Concavity in a coupling for atoms coupled to cavities on two triangles that share a side

The bonds ⟨ij⟩ are 1–2, 1–3, 2–3, 2–4, 3–4. N bosonic excitations hop by −Σ t(bᵢ†bⱼ + bⱼ†bᵢ). On sites 1 and 4 a two-level atom holds at most one, at energy δ, and elsewhere a cavity holds any number, at energy 0. Bound the lowest eigenvalue E(δ) over the whole range given, and at its midpoint the ground-state mean O of dH/dδ, which is the number of excited atoms.
  (a) N = 2; t = 3; 0 ≤ δ ≤ 2
  (b) N = 2; t = 1; 1 ≤ δ ≤ 3
  (c) N = 2; t = 3; −2 ≤ δ ≤ 0
  (d) N = 2; t = 1; −6 ≤ δ ≤ 0

Bounds are rounded outwards (lower ones down, upper ones up). Percentages come from the rounded numbers as printed.

(a) Use the symmetric wavefunction ψ of the N positions, labelled by the sites' occupations. A hop from a site with n bosons then carries a factor n. No off-diagonal element is positive, so by Perron–Frobenius some ground state is nonnegative and has every symmetry. Up to the site permutations (1 4) and (2 3), the amplitudes (with their weights) are ψ₁ on 1100 (8), ψ₂ on 1001 (2), ψ₃ on 0200 (2), ψ₄ on 0110 (2). The weight w counts the configurations that share an amplitude, times N!/Π nᵢ!. H is symmetric for the squared norm Σ wψ², and ⟨H⟩ = Σ wψ(Hψ)/Σ wψ². On the amplitudes, H acts as
  (Hψ)₁ = (−3 + δ)ψ₁ − 3ψ₂ − 3ψ₃ − 3ψ₄
  (Hψ)₂ = −12ψ₁ + 2δψ₂
  (Hψ)₃ = −12ψ₁ − 6ψ₄
  (Hψ)₄ = −12ψ₁ − 6ψ₃

For any positive ψ, the lowest level is a weighted average of the entry-by-entry ratios Hψ/ψ, as the overlap of ψ with that nonnegative ground state shows. So the least ratio is a lower bound (Barta). Barta's bound at the two ends:
  at δ = 0, ψ = (33, 28, 48, 48) gives Hψ = (−471, −396, −684, −684) and E ≥ −157/11 ≥ −14.28
  at δ = 2, ψ = (34, 24, 57, 57) gives Hψ = (−448, −312, −750, −750) and E ≥ −224/17 ≥ −13.18
A minimum of linear functions is concave, so in between E lies above the chord through these bounds: E ≥ −14.28 + 0.55δ.

The trial state (9, 7, 14, 14) gives
  E ≤ [−9504 − 1512 − 5376 − 5376 + (648 + 196)δ]/(648 + 98 + 392 + 392) = (−21768 + 844δ)/1530,
so −13.730 ≤ E(1) ≤ −13.67. The midpoint's ground state is a trial state at both ends, so E(midpoint ± s) ≤ E(midpoint) ± sO. Thus (−13.18 + 13.67) ≤ O ≤ (−13.67 + 14.28), or 0.490 ≤ O ≤ 0.610. Numerically (uncertified) E(1) ≈ −13.676 and O ≈ 0.546, so the range is 22% of |O|.

(b) Now
  (Hψ)₁ = (−1 + δ)ψ₁ − ψ₂ − ψ₃ − ψ₄
  (Hψ)₂ = −4ψ₁ + 2δψ₂
  (Hψ)₃ = −4ψ₁ − 2ψ₄
  (Hψ)₄ = −4ψ₁ − 2ψ₃

Barta's bound at the two ends:
  at δ = 1, ψ = (14, 9, 25, 25) gives Hψ = (−59, −38, −106, −106) and E ≥ −4.24
  at δ = 3, ψ = (16, 7, 41, 41) gives Hψ = (−57, −22, −146, −146) and E ≥ −57/16 ≥ −3.57
The chord gives E ≥ −4.575 + 0.335δ.

The trial state (6, 3, 13, 13) gives
  E ≤ [−1680 − 144 − 1300 − 1300 + (288 + 36)δ]/(288 + 18 + 338 + 338) = (−4424 + 324δ)/982,
so −3.905 ≤ E(2) ≤ −3.84. The ends then give (−3.57 + 3.84) ≤ O ≤ (−3.84 + 4.24), or 0.270 ≤ O ≤ 0.400. Numerically E(2) ≈ −3.845 and O ≈ 0.331, so the range is 39% of |O|.

(c) Now
  (Hψ)₁ = (−3 + δ)ψ₁ − 3ψ₂ − 3ψ₃ − 3ψ₄
  (Hψ)₂ = −12ψ₁ + 2δψ₂
  (Hψ)₃ = −12ψ₁ − 6ψ₄
  (Hψ)₄ = −12ψ₁ − 6ψ₃

Barta's bound at the two ends:
  at δ = −2, ψ = (28, 29, 35, 35) gives Hψ = (−437, −452, −546, −546) and E ≥ −437/28 ≥ −15.61
  at δ = 0, ψ = (33, 28, 48, 48) gives Hψ = (−471, −396, −684, −684) and E ≥ −157/11 ≥ −14.28
The chord gives E ≥ −14.28 + 0.665δ.

The trial state (11, 10, 15, 15) gives
  E ≤ [−13464 − 2640 − 6660 − 6660 + (968 + 400)δ]/(968 + 200 + 450 + 450) = (−29424 + 1368δ)/2068,
so −14.945 ≤ E(−1) ≤ −14.88. The ends then give (−14.28 + 14.88) ≤ O ≤ (−14.88 + 15.61), or 0.600 ≤ O ≤ 0.730. Numerically E(−1) ≈ −14.891 and O ≈ 0.674, so the range is 19% of |O|.

(d) Now
  (Hψ)₁ = (−1 + δ)ψ₁ − ψ₂ − ψ₃ − ψ₄
  (Hψ)₂ = −4ψ₁ + 2δψ₂
  (Hψ)₃ = −4ψ₁ − 2ψ₄
  (Hψ)₄ = −4ψ₁ − 2ψ₃

Barta's bound at the two ends:
  at δ = −6, ψ = (5, 25, 2, 2) gives Hψ = (−64, −320, −24, −24) and E ≥ −64/5 = −12.8
  at δ = 0, ψ = (33, 28, 48, 48) gives Hψ = (−157, −132, −228, −228) and E ≥ −157/33 ≥ −4.76
The chord gives E ≥ −4.76 + 1.34δ.

The trial state (3, 7, 2, 2) gives
  E ≤ [−336 − 168 − 64 − 64 + (72 + 196)δ]/(72 + 98 + 8 + 8) = (−632 + 268δ)/186,
so −8.780 ≤ E(−3) ≤ −7.72. The ends then give (−4.76 + 7.72)/3 ≤ O ≤ (−7.72 + 12.8)/3, or 0.986 ≤ O ≤ 1.694. Numerically E(−3) ≈ −7.722 and O ≈ 1.426, so the range is 50% of |O|.